Partition function of an Ising spin glass on a random cubic graph

Spins σ = ±1 on sites a to l have H = −ΣJσσ′ over 18 bonds.
J = 1: aj, cg, ei, el, hk
J = −1: ah, bc, bd, bf, ci, fg, fk, jl
J = 2: ae, hl
J = −2: dg, dk, ij
Bound ln Z at kT = 2.

Bounds are rounded outwards (lower ones down, upper ones up), and the gaps between them come from the printed numbers.

As a trial state, keep only the tree ae, ah, bd, ci, dg, dk, fk, hk, hl, ij, jl. Correlations multiply along it, with t₁ = tanh(1/2) = 0.4621 and t₂ = tanh(1) = 0.7616, so the other bonds' J⟨σσ⟩ are: aj via hl, t₁²t₂; bc via dkhlji, t₁⁴t₂³; bf via dk, t₁²t₂; cg via ijlhkd, −t₁³t₂⁴; ei via ahlj, −t₁²t₂³; el via ah, −t₁t₂²; fg via kd, t₁t₂². Gibbs–Bogoliubov adds (2t₁²t₂ − t₁²t₂³ + t₁⁴t₂³ − t₁³t₂⁴)/T to 12 ln 2 + 5 ln cosh(1) + 6 ln cosh(1/2), so ln Z ≥ 11.316. Retuning the tree's correlations gives 11.527, with fk moving most, to −0.85.

If a random tree contains each bond with probability ρ, then H is the mean of tree models with couplings J/ρ, and convexity bounds ln Z from above. With the two trees
ah, aj, bc, bd, dg, dk, el, fg, hk, hl, ij
ae, bf, cg, ci, dg, dk, ei, fk, hl, ij, jl
equally likely, ln Z ≤ 12 ln 2 + (1/2) ln cosh(2) + (21/2) ln cosh(1) ≤ 13.535. Weighting all spanning trees by Π|J| makes ρ = |J| times the effective resistance: it runs from about 0.50 on aj to about 0.75 on ci. The unrounded values give 13.610.

Any n sites can hold Σρ ≤ n − 1, and within that limit the best ρ evens out |J|/ρ. Taking the densest part each time, and then contracting it, gives the bonds among a, e, h, i, j, l, with Σ|J| = 11 for five tree bonds; then the rest, with Σ|J| = 12 for six tree bonds. So ln Z ≤ 12 ln 2 + 5 ln cosh(11/10) + 6 ln cosh(1) ≤ 13.481, whatever the signs.

Splitting Z by the relative signs of some spins merges them into one, which feels the sum of their fields. Each line bounds one branch's ln Z with its own best ρ, after any constant ΣJσσ′/T among the merged spins.
a = l: field 3e + h; 11 ln 2 + ln cosh(3/2) + 6 ln cosh(1) + 3 ln cosh(2/3) ≤ 11.7052
a = −l: field e − 3h + 2j; 11 ln 2 + ln cosh(3/2) + 9 ln cosh(1) ≤ 12.3841
a = l = i: field −c + 4e + h − 2j; 10 ln 2 + ln cosh(2) + 6 ln cosh(1) + 2 ln cosh(3/4) ≤ 11.376
a = l = −i: field c + 2e + h + 2j; 10 ln 2 + 7 ln cosh(1) + 2 ln cosh(3/4) ≤ 10.485
a = −l = i: field −c + 2e − 3h; 10 ln 2 + ln cosh(3/2) + 7 ln cosh(1) ≤ 10.824
a = −l = −i: field c − 3h + 4j; 10 ln 2 + ln cosh(2) + ln cosh(3/2) + 6 ln cosh(1) ≤ 11.715
a = l = i = e: field −c + h − 2j; 2 + 9 ln 2 + 6 ln cosh(1) + 2 ln cosh(3/4) ≤ 11.358
a = l = i = −e: field −c + h − 2j; −2 + 9 ln 2 + 6 ln cosh(1) + 2 ln cosh(3/4) ≤ 7.358
a = l = −i = e: field c + h + 2j; 1 + 9 ln 2 + 6 ln cosh(1) + 2 ln cosh(3/4) ≤ 10.358
a = l = −i = −e: field c + h + 2j; −1 + 9 ln 2 + 6 ln cosh(1) + 2 ln cosh(3/4) ≤ 8.358
a = −l = i = e: field −c − 3h; 1 + 9 ln 2 + ln cosh(3/2) + 6 ln cosh(1) ≤ 10.697
a = −l = i = −e: field −c − 3h; −1 + 9 ln 2 + ln cosh(3/2) + 6 ln cosh(1) ≤ 8.697
a = −l = −i = e: field c − 3h + 4j; 9 ln 2 + ln cosh(2) + ln cosh(3/2) + 6 ln cosh(1) ≤ 11.022
a = −l = −i = −e: field c − 3h + 4j; 9 ln 2 + ln cosh(2) + ln cosh(3/2) + 6 ln cosh(1) ≤ 11.022
The table sums Z over these branches and those of further splits, giving each its own retuned tree for the lower bound. The spins are picked greedily for the upper bound, in an untimed search. Gaps are relative to ln Z − 12 ln 2, which by enumeration is 3.620.
spins merged | ln Z ≥ | ln Z ≤ | gap | time
al | 11.702 | 12.795 | 30% | 0.1 s
ali | 11.747 | 12.597 | 23% | 0.2 s
alie | 11.723 | 12.597 | 24% | 0.4 s
aliej | 11.745 | 12.597 | 24% | 0.6 s
aliejh | 11.760 | 12.612 | 24% | 1 s
aliejhf | 11.847 | 12.656 | 22% | 2 s
aliejhfc | 11.915 | 12.002 | 2.4% | 1 s

Of ten rings of 4 bonds, aeij, aelh, aelj, bcgd and bcgf are frustrated. Enumeration gives the levels −17 (×6), −15 (×20), −13 (×52), −11 (×80), … and ln Z = 11.938. Bethe's choice ρ = 1 gives 12.048, which the bounds already show to be too high. At other temperatures, without branching, ln Z is bounded as follows.
T | tree ≥ | exact | reweighted ≤
8 | 8.52 | 8.57 | 8.70
4 | 9.12 | 9.32 | 9.76
1 | 18.84 | 19.30 | 23.87
1/2 | 35.42 | 35.85 | 46.70